Foreseeing from small pieces where a 2-RDM bound needs help: 8 electrons in 8 orbitals of the singlet [B]N with its B–N bond stretched to 1.90 Å

The singlet BH₂N (SMILES [B]N), with its B–N bond stretched from 1.34 to 1.90 Å. It lies in the yz plane. Bond lengths in Å: N–H3 1.01. We keep 8 electrons in 8 localized RHF/def2-SVP orbitals, and freeze the other 6. Filled in the mean field: 1 = σ(N–H3), 2 = s(B), 3 = σ(B–N), 4 = px(N). Empty: 5 = py(B), 6 = px(B), 7 = σ*(B–N), 8 = σ*(N–H3).

H = Σ h_pq E_pq + ½ Σ (pq|rs)(E_pq E_rs − δ_qr E_ps), where E_pq = a_p†a_q + b_p†b_q, and a and b annihilate up and down electrons. Our bounds are for this finite model, defined by these rounded integrals, with h_pq = h_qp, (pq|rs) = (qp|rs) = (rs|pq) and all others zero. Repulsion integrals under 12 were replaced by their mean field. All energies are in millihartree.
h11 = −3795, h22 = −2402, h33 = −3823, h44 = −3404, h55 = −2364, h66 = −2446, h77 = −2833, h88 = −2740, h12 = 9, h13 = −257, h15 = −73, h18 = −526, h23 = −132, h27 = −250, h37 = 475, h38 = −33, h46 = 312, h58 = 33, h78 = −11
(11|11) = 753, (11|22) = 196, (11|33) = 453, (11|44) = 519, (11|55) = 223, (11|66) = 251, (11|77) = 358, (11|88) = 673, (22|22) = 489, (22|33) = 300, (22|44) = 231, (22|55) = 451, (22|66) = 436, (22|77) = 392, (22|88) = 189, (33|33) = 668, (33|44) = 527, (33|55) = 339, (33|66) = 358, (33|77) = 522, (33|88) = 441, (44|44) = 579, (44|55) = 258, (44|66) = 296, (44|77) = 407, (44|88) = 487, (55|55) = 483, (55|66) = 421, (55|77) = 409, (55|88) = 214, (66|66) = 457, (66|77) = 413, (66|88) = 240, (77|77) = 510, (77|88) = 346, (88|88) = 665
(13|13) = 24, (14|14) = 41, (17|17) = 17, (18|18) = 165, (25|25) = 90, (26|26) = 84, (27|27) = 49, (34|34) = 64, (37|37) = 132, (38|38) = 25, (46|46) = 48, (47|47) = 18, (48|48) = 22, (56|56) = 23, (57|57) = 27, (67|67) = 27, (78|78) = 15
(11|13) = 46, (11|15) = 38, (11|17) = 30, (11|18) = 50, (11|27) = 37, (11|37) = −119, (11|38) = 37, (11|46) = −97, (22|17) = −25, (22|18) = 21, (22|27) = −34, (22|37) = 72, (22|46) = 51, (33|13) = 13, (33|17) = −12, (33|18) = 117, (33|23) = 23, (33|27) = 62, (33|37) = −122, (33|38) = −12, (33|46) = −58, (33|78) = 18, (44|13) = 25, (44|15) = 18, (44|17) = 13, (44|18) = 122, (44|27) = 44, (44|37) = −129, (44|46) = −101, (44|78) = 20, (55|15) = −13, (55|17) = −25, (55|18) = 26, (55|37) = 68, (55|46) = 43, (66|17) = −21, (66|18) = 38, (66|27) = 13, (66|37) = 49, (66|46) = 39, (77|17) = −18, (77|18) = 83, (77|23) = 17, (77|27) = 36, (77|37) = −19, (77|78) = 14, (88|13) = 32, (88|15) = 33, (88|17) = 29, (88|18) = 17, (88|27) = 35, (88|37) = −121, (88|38) = 27, (88|46) = −90
(13|18) = 14, (13|37) = −17, (13|38) = 21, (14|16) = −14, (14|34) = 27, (14|48) = 24, (15|37) = −13, (17|37) = −15, (17|46) = −12, (18|37) = −53, (18|46) = −35, (18|58) = 13, (18|78) = 17, (23|27) = 22, (24|26) = 19, (25|57) = 22, (26|34) = 16, (26|67) = 21, (34|47) = −22, (34|48) = 15, (34|67) = 22, (35|57) = 15, (37|46) = 61, (38|78) = −15

We want to raise a lower bound on the energy E of the lowest singlet. In a large molecule, trying every condition would be too slow. Can small pieces of it, as in the method of increments, tell us which to add? The variational 2-RDM (two-electron reduced density matrix) lower bound, or bootstrap, is a semidefinite program. Its unknowns are the one- and two-body moments (expectation values), and it minimizes ⟨H⟩ under conditions that the true state meets. The moments that it finds, the minimizer, need not be those of any state. They can be taken real, and averaged over spin rotations and the changes of orbitals' signs that leave H unchanged. We start with the sum rules ⟨N⟩ = 8, ⟨E_pq N⟩ = 8⟨E_pq⟩ and ⟨S²⟩ = 0, and with ⟨O†O⟩ ≥ 0 for every O that removes two electrons (the P condition), adds two (Q) or moves one (G). At each step we try several further conditions, and keep the cheapest that gains at least two thirds as much as the best.

For orbital 1, say, α1 = a1†a1, β1 = b1†b1, α1′ = 1 − α1, n1 = E11, and m1 = 2 − n1. A configuration lists the number of electrons in each orbital. The upper bound comes from a trial state, here the lowest singlet eigenvector, at −15802.554. Its main configurations, with their weights rounded down, are 22220000 87.1%, 20222000 3.4%, 20220200 1.9%, 22210100 1.8%, 22110110 1.5%, 22020020 0.72%. Numbers are computed in floating point unless they are called proved. Proved bounds are rounded outwards. Unproved energies and gains can be off by 1 in their last digit, as we round them so that they add up. Working uses the printed numbers, an expectation value given without working uses the unrounded moments, and a 0 may be a small number rounded.

We group each empty orbital with the filled one with which it has the largest exchange integral (pq|pq), which gives {1,8}, {2,5,6}, {3,7} and {4}. A piece is a few of these groups, with the other orbitals frozen at their mean-field occupations. P, Q and G are exact for two electrons or two holes, so the error starts with pairs of groups. We compare them with the lowest singlet of each such piece that has two to four empty orbitals.
piece | filled orbitals | largest integral that excites both | gap
{1,2,5,6,8} | σ(N–H3) and s(B) | none | 0.124
{1,3,7,8} | σ(N–H3) and σ(B–N) | (18|37) = −53 | 0.616
{2,3,5,6,7} | s(B) and σ(B–N) | none | 2.624
{2,4,5,6} | s(B) and px(N) | none | 0.597
If these errors simply added, the whole bound's would be 3.961.

Step 1. P, Q and G give −15819.115, which leaves a gap of 16.561. We show a few of the moments, rounded, in units of 10⁻⁴. We mostly pick ones that differ a lot from the trial state's, or that a test below depends on.
moment | meaning | trial state | minimizer
n5 | electrons in py(B) | 807 | 1328
m1n8 | holes in σ(N–H3) times electrons in σ*(N–H3) | 326 | 430
m2m4 | holes in s(B) times holes in px(N) | 72 | 922
m2n7 | holes in s(B) times electrons in σ*(B–N) | 153 | 947
m4n8 | holes in px(N) times electrons in σ*(N–H3) | 33 | 351
E64 | an electron from px(N) to px(B) | 1672 | 1751
E62² | a pair from s(B) to px(B) | −2664 | −3288
Against the trial state, the minimizer changes the terms of H that move no electrons by +32.36. Among the others, it saves most on moving a pair from s(B) to px(B) (−5.24), then an electron from px(N) to px(B) (−5.14), then an electron from s(B) to σ*(B–N) (−5.10).
With K = n5 + n6 + n7 + n8 electrons excited, ⟨K(K − 1)⟩/⟨K⟩ would be 1 for double excitations alone. It is 1.05 in the trial state and 2.09 in the minimizer, whose excitations come in larger bunches.

To find the numbered tests, we scan thousands of simple inequalities at the minimizer, and pick a few that it breaks, favouring short ones with a large estimated gain.

(1) X = α1′ + β4′ − α8 takes integer values, so X(X − 1) ≥ 0.
⟨½X(X − 1)⟩ = ⟨α8 + α1′β4′ − α1′α8 − β4′α8⟩ = 137 + 43 − 114 − 100 = −34, which is impossible. The trial state gives 7.2.

Erdahl's T1 condition is ⟨O†O + OO†⟩ ≥ 0 for any sum O of products of three annihilators. The three-body terms cancel.
(2) This tests the spins and occupations of σ(N–H3), px(N) and σ*(N–H3) with the T1 operators u = a1b4a8 and v = b1a4a8, writing (u,v) for ⟨u†v + vu†⟩.
(u,u) = ⟨α1β4α8 + α1′β4′α8′⟩ = ⟨α8 + α1′β4′ − α1′α8 − β4′α8⟩ = 137 + 43 − 114 − 100 = −34, which is already impossible
(v,v) = ⟨β1α4α8 + β1′α4′α8′⟩ = ⟨α8 + β1′α4′ − β1′α8 − α4′α8⟩ = 137 + 43 − 101 − 75 = 4
(u,v) = ⟨−a1†b4†b1a4⟩ = −8
For O = 4u + v, (O,O) = 16(−34) + 4 + 8(−8) = −604, which is impossible. The trial state gives 127.

T2 is like T1, but for products of a creator followed by two annihilators. Braces limit O to some orbitals. Doublet or quartet limits O to that spin. We can ask that a few orbitals have a positive reduced density matrix, with only the electron numbers and spins that the other orbitals can complete. Its higher moments are new unknowns, shared with any other condition on those orbitals.
A condition's cost is its number of Lagrange multipliers: one for an equation or inequality, and r(r + 1)/2 for each spin block with r rows, which makes 6304 for P, Q and G. Its gain is the rise in the bound when we add it and solve again. Its gain in its piece is defined in the same way, for the piece made of its own orbitals, with the conditions kept so far that lie there.
condition | cost | gain in its piece | gain
T1 on {1,3,7,8} | 220 | 0.554 | 0.212
T1 on {2,4,5,6} | 220 | 0.584 | 1.009
quartet T2 on {2,4,5,6} | 300 | 0.584 | 0.860
T1 on {1,2,5,6,8} | 875 | 0.048 | 0.461
T1 on {2,3,5,6,7} | 875 | 2.076 | 2.995
density matrix of {1,3,7,8} | 945 | 0.616 | 1.631
quartet T2 on {1,2,5,6,8} | 1275 | 0.059 | 0.644
quartet T2 on {2,3,5,6,7} | 1275 | 1.991 | 1.994
We keep T1 on {2,3,5,6,7}, and the gap falls to 13.566.

Step 2.
moment | meaning | trial state | minimizer
m4 | holes in px(N) | 567 | 911
m1n8 | holes in σ(N–H3) times electrons in σ*(N–H3) | 326 | 425
m2m4 | holes in s(B) times holes in px(N) | 72 | 685
m4n8 | holes in px(N) times electrons in σ*(N–H3) | 33 | 325
E64 | an electron from px(N) to px(B) | 1672 | 1735
⟨K(K − 1)⟩/⟨K⟩ is 1.81, against 1.05 in the trial state.

The negative eigenvalues of the whole T1 matrix, over spin orbitals, add up to −4200 in those units, with most weight on products of the orbitals 148 (10%), 138 (6%), 256 (5%) and 158 (4%). Those of T2 add up to −19330, led by 6†18 (2%), 2†15 (2%), 2†46 (2%) and 5†28 (2%).

(3) This tests the amplitude for moving an electron from σ(N–H3) to σ*(B–N) with the T1 operators u = a1b4a8, v = b4a7a8 and w = a4a8b8.
(u,u) = ⟨α1β4α8 + α1′β4′α8′⟩ = ⟨α8 + α1′β4′ − α1′α8 − β4′α8⟩ = 133 + 41 − 113 − 90 = −29, which is already impossible
(v,v) = ⟨β4α7α8 + β4′α7′α8′⟩ = ⟨β4′ − β4′α7 − β4′α8 + α7α8⟩ = 455 − 119 − 90 + 74 = 320
(w,w) = ⟨α4α8β8 + α4′α8′β8′⟩ = ⟨α4′ − α4′α8 − α4′β8 + α8β8⟩ = 455 − 72 − 90 + 114 = 407
(u,v) = ⟨a7†a1β4′ − a7†a1α8⟩ = 62 − 2 = 60
(u,w) = ⟨−a4†b8†b4a1⟩ = 34
(v,w) = ⟨a4†b8†b4a7⟩ = 3
For O = 10u − 2v − w, (O,O) = 100(−29) + 4(320) + 407 − 40(60) − 20(34) + 4(3) = −4281, which is impossible. The trial state gives 714.

(4) X = α1′ + β1′ + α4′ − α8 − β8 takes integer values, so X(X − 1) ≥ 0.
⟨½X(X − 1)⟩ = ⟨α8 + β8 + α1′β1′ + α1′α4′ + β1′α4′ − α1′α8 − β1′α8 − α1′β8 − β1′β8 − α4′α8 − α4′β8 + α8β8⟩ = 133 + 133 + 95 + 36 + 41 − 113 − 100 − 100 − 113 − 72 − 90 + 114 = −36, which is impossible. The trial state gives 17.1.

condition | cost | gain in its piece | gain
T1 on {1,3,7,8} | 220 | 0.554 | 0.252
T1 on {1,2,5,6,8} | 875 | 0.048 | 0.063
T1 on {1,3,4,7,8} | 875 | 0.617 | 1.660
density matrix of {2,4,5,6} | 945 | 0.597 | 1.308
quartet T2 on {2,3,5,6,7} | 1275 | 0.268 | 0.834
We keep T1 on {1,3,4,7,8}, and the gap falls to 11.906.

Step 3.
moment | meaning | trial state | minimizer
m4 | holes in px(N) | 567 | 887
m2m4 | holes in s(B) times holes in px(N) | 72 | 639
n5n6 | electrons in py(B) times electrons in px(B) | 45 | 406
E64 | an electron from px(N) to px(B) | 1672 | 1690
E65² | a pair from py(B) to px(B) | 569 | 696
⟨K(K − 1)⟩/⟨K⟩ is 1.76, against 1.05 in the trial state.

(5) This tests the amplitude for moving a pair from py(B) to px(B) with the T2 operators u = b5†a4a6, v = b6†a4a5 and w = b4†a5a6.
(u,u) = ⟨α4β5′α6 + α4′β5α6′⟩ = ⟨α6 + α4′β5 − α4′α6 − β5α6⟩ = 647 + 77 − 424 − 100 = 200
(v,v) = ⟨α4α5β6′ + α4′α5′β6⟩ = ⟨α5 − α4′α5 + α4′β6 − α5β6⟩ = 575 − 106 + 150 − 100 = 519
(w,w) = ⟨β4′α5α6 + β4α5′α6′⟩ = ⟨1 − β4′ − α5 − α6 + β4′α5 + β4′α6 + α5α6⟩ = 10000 − 443 − 575 − 647 + 77 + 150 + 102 = 8664
(u,v) = ⟨−a6†b6†b5a5⟩ = −348
(u,w) = ⟨−a5†b5†b4a4⟩ = −107
(v,w) = ⟨a6†b6†b4a4⟩ = −870
For O = 12u + 9v + w, (O,O) = 144(200) + 81(519) + 8664 + 216(−348) + 24(−107) + 18(−870) = −13893, which is impossible. The trial state gives 1808.

T2′ extends T2 by letting each of its two squares add its own single annihilators, on any of the same orbitals, to O.
From here on, if no candidate gains much, we also try T2′ on one or two pieces of three groups, which we pick by an estimate on the whole molecule.
condition | cost | gain in its piece | gain
density matrix of {2,4,5,6} | 945 | 0.597 | 1.324
quartet T2 on {1,2,5,6,8} | 1275 | 0.059 | 0.253
T1 on {1,2,4,5,6,8} | 2695 | 3.789 | 1.087
T2′ on {1,3,7,8} | 2928 | 0.616 | 0.282
quartet T2 on {2,3,4,5,6,7} | 4095 | 3.085 | 3.511
We keep quartet T2 on {2,3,4,5,6,7}, and the gap falls to 8.395.

Step 4.
moment | meaning | trial state | minimizer
m1m2 | holes in σ(N–H3) times holes in s(B) | 29 | 396
m2n8 | holes in s(B) times electrons in σ*(N–H3) | 26 | 335
m4n8 | holes in px(N) times electrons in σ*(N–H3) | 33 | 213
E64 | an electron from px(N) to px(B) | 1672 | 1599
E71E64 | electrons from σ(N–H3) to σ*(B–N) and from px(N) to px(B) | 686 | 1287
Against the trial state, the minimizer changes the terms of H that move no electrons by +20.00. Among the others, it saves most on moving an electron from px(N) to px(B) (−3.46), then a pair from σ(B–N) to σ*(B–N) (−2.57), then an electron from σ(N–H3) to σ(B–N) (−2.27).
⟨K(K − 1)⟩/⟨K⟩ is 1.55, against 1.05 in the trial state.

The negative eigenvalues of T1 add up to −1965, led by 148 (12%), 158 (9%), 138 (7%) and 256 (6%). Those of T2 add up to −9416, led by 2†15 (5%), 6†18 (3%), 7†18 (2%) and 1†15 (2%).

(6) This tests the amplitude for moving two electrons from σ(N–H3) and px(N) to px(B) and σ*(B–N) with the T1 operators u = a1b4a8, v = a3b6a8 and w = b6a7a8.
(u,u) = ⟨α1β4α8 + α1′β4′α8′⟩ = ⟨α8 + α1′β4′ − α1′α8 − β4′α8⟩ = 126 + 38 − 103 − 54 = 7
(v,v) = ⟨α3β6α8 + α3′β6′α8′⟩ = ⟨α3′ − α3′β6 − α3′α8 + β6α8⟩ = 264 − 76 − 31 + 56 = 213
(w,w) = ⟨β6α7α8 + β6′α7′α8′⟩ = ⟨1 − β6 − α7 − α8 + β6α7 + β6α8 + α7α8⟩ = 10000 − 600 − 285 − 126 + 88 + 56 + 51 = 9184
(u,v) = ⟨a3†b6†b4a1⟩ = −29
(u,w) = ⟨−a7†b6†b4a1⟩ = −352
(v,w) = ⟨a7†a3 − a7†a3β6 − a7†a3α8⟩ = −192 − (−94) − (−12) = −86
For O = 20u + 3v + w, (O,O) = 400(7) + 9(213) + 9184 + 120(−29) + 40(−352) + 6(−86) = −4175, which is impossible. The trial state gives 4879.

condition | cost | gain in its piece | gain
density matrix of {2,4,5,6} | 945 | 0.597 | 0.293
T2′ on {1,3,7,8} | 2928 | 0.616 | 0.241
T2′ on {2,4,5,6} | 2928 | 0.597 | 0.000
quartet T2 on {1,2,4,5,6,8} | 4095 | 1.801 | 0.407
T2′ on {1,2,5,6,8} | 10455 | 0.123 | 0.462
T2′ on {2,3,4,5,6,7} | 30201 | 2.153 | 2.837
We keep T2′ on {2,3,4,5,6,7}, and the gap falls to 5.558.

Step 5.
moment | meaning | trial state | minimizer
m1m2 | holes in σ(N–H3) times holes in s(B) | 29 | 360
m2n8 | holes in s(B) times electrons in σ*(N–H3) | 26 | 361
m4n8 | holes in px(N) times electrons in σ*(N–H3) | 33 | 185
E64 | an electron from px(N) to px(B) | 1672 | 1708
E71E64 | electrons from σ(N–H3) to σ*(B–N) and from px(N) to px(B) | 686 | 1209
⟨K(K − 1)⟩/⟨K⟩ is 1.45, against 1.05 in the trial state.

(7) This tests the amplitude for moving two electrons from σ(N–H3) and px(N) to px(B) and σ*(B–N) with the T1 operators u = a1b4a8, v = a1b4a5 and w = b6a7a8.
(u,u) = ⟨α1β4α8 + α1′β4′α8′⟩ = ⟨α8 + α1′β4′ − α1′α8 − β4′α8⟩ = 120 + 35 − 101 − 47 = 7
(v,v) = ⟨α1β4α5 + α1′β4′α5′⟩ = ⟨α5 + α1′β4′ − α1′α5 − β4′α5⟩ = 461 + 35 − 70 − 22 = 404
(w,w) = ⟨β6α7α8 + β6′α7′α8′⟩ = ⟨1 − β6 − α7 − α8 + β6α7 + β6α8 + α7α8⟩ = 10000 − 575 − 265 − 120 + 79 + 47 + 49 = 9215
(u,v) = ⟨a8†a5 − a8†a5α1′ − a8†a5β4′⟩ = −67 − 1 − (−15) = −53
(u,w) = ⟨−a7†b6†b4a1⟩ = −323
(v,w) = 0
For O = 19u + 2v + w, (O,O) = 361(7) + 4(404) + 9215 + 76(−53) + 38(−323) + 4(0) = −2944, which is impossible. The trial state gives 5628.

condition | cost | gain in its piece | gain
density matrix of {1,3,7,8} | 945 | 0.616 | 0.677
density matrix of {2,4,5,6} | 945 | 0.597 | 0.019
quartet T2 on {1,2,4,5,6,8} | 4095 | 1.801 | 0.305
T2′ on {1,2,5,6,8} | 10455 | 0.123 | 0.275
T2′ on {1,3,4,7,8} | 10455 | 0.132 | 0.593
T2′ on {1,2,4,5,6,8} | 30201 | 4.176 | 0.706
The last addition has cut the gain of the density matrix of {2,4,5,6} from 0.293 to 0.019. We keep the density matrix of {1,3,7,8}, and the gap falls to 4.881.

Step 6.
moment | meaning | trial state | minimizer
m1m2 | holes in σ(N–H3) times holes in s(B) | 29 | 375
m2n8 | holes in s(B) times electrons in σ*(N–H3) | 26 | 375
m4n8 | holes in px(N) times electrons in σ*(N–H3) | 33 | 164
E64 | an electron from px(N) to px(B) | 1672 | 1733
E85 | an electron from py(B) to σ*(N–H3) | −28 | −137
⟨K(K − 1)⟩/⟨K⟩ is 1.44, against 1.05 in the trial state.

The negative eigenvalues of T1 add up to −1656, led by 148 (10%), 158 (6%), 156 (5%) and 228 (5%). Those of T2 add up to −7930, led by 2†15 (6%), 5†28 (4%), 6†18 (3%) and 2†16 (2%).

(8) This tests the amplitude for moving an electron from py(B) to σ*(N–H3) with the T1 operators u = a1a4a8, v = a1a4a5 and w = a4a5a8.
(u,u) = ⟨α1α4α8 + α1′α4′α8′⟩ = ⟨α8 + α1′α4′ − α1′α8 − α4′α8⟩ = 118 + 28 − 99 − 41 = 6
(v,v) = ⟨α1α4α5 + α1′α4′α5′⟩ = ⟨α5 + α1′α4′ − α1′α5 − α4′α5⟩ = 460 + 28 − 78 − 32 = 378
(w,w) = ⟨α4α5α8 + α4′α5′α8′⟩ = ⟨α4′ − α4′α5 − α4′α8 + α5α8⟩ = 356 − 32 − 41 + 61 = 344
(u,v) = ⟨a8†a5 − a8†a5α1′ − a8†a5α4′⟩ = −69 − 1 − (−18) = −52
(u,w) = ⟨a5†a1α4′ − a5†a1α8⟩ = 42 − 0 = 42
(v,w) = ⟨−a8†a1α4′ + a8†a1α5⟩ = −7 + 3 = −4
For O = 10u + v − w, (O,O) = 100(6) + 378 + 344 + 20(−52) − 20(42) − 2(−4) = −550, which is impossible. The trial state gives 1031.

condition | cost | gain in its piece | gain
quartet T2 on {1,3,7,8} | 300 | 0.000 | 0.000
density matrix of {2,4,5,6} | 945 | 0.597 | 0.005
quartet T2 on {1,3,4,7,8} | 1275 | 0.000 | 0.001
T2′ on {1,2,5,6,8} | 10455 | 0.123 | 0.288
T2′ on {1,3,4,7,8} | 10455 | 0.001 | 0.093
T2′ on {2,3,5,6,7} | 10455 | 0.545 | 0.000
T2′ on {1,2,4,5,6,8} | 30201 | 4.176 | 0.667
We keep T2′ on {1,2,4,5,6,8}, and the gap falls to 4.214.

At five of the six steps, a condition with the largest gain in its piece also gained most in the whole. These six additions cost 67192. Leaving out each addition in turn would lose 0.000, 0.384, 0.000, 2.679, 0.638 and 0.667. So quartet T2 on {2,3,4,5,6,7}, for one, could now be dropped. For comparison, P, Q and G would leave 6.272 with all of T1 at a cost of 15792, or 0.655 with all of T2′ at a cost of 164856.

For the conditions that we kept, the Lagrange multipliers write H as a constant plus terms with nonnegative expectation values (a sum-of-squares certificate, too long to print). Rounding them and the trial state, checking in exact arithmetic and rounding the result outwards proves −15806.769 ≤ E ≤ −15802.553.
Evaluating the certificate in the trial state shows where the remaining gap is, rounded so as to add up: 0.131 in P, 0.378 in Q, 1.566 in G, 0.288 in T1 on {1,3,4,7,8}, 0.030 in quartet T2 on {2,3,4,5,6,7}, 0.906 in T2′ on {2,3,4,5,6,7}, 0.357 in the density matrix of {1,3,7,8} and 0.558 in T2′ on {1,2,4,5,6,8}. The other condition has under 0.001.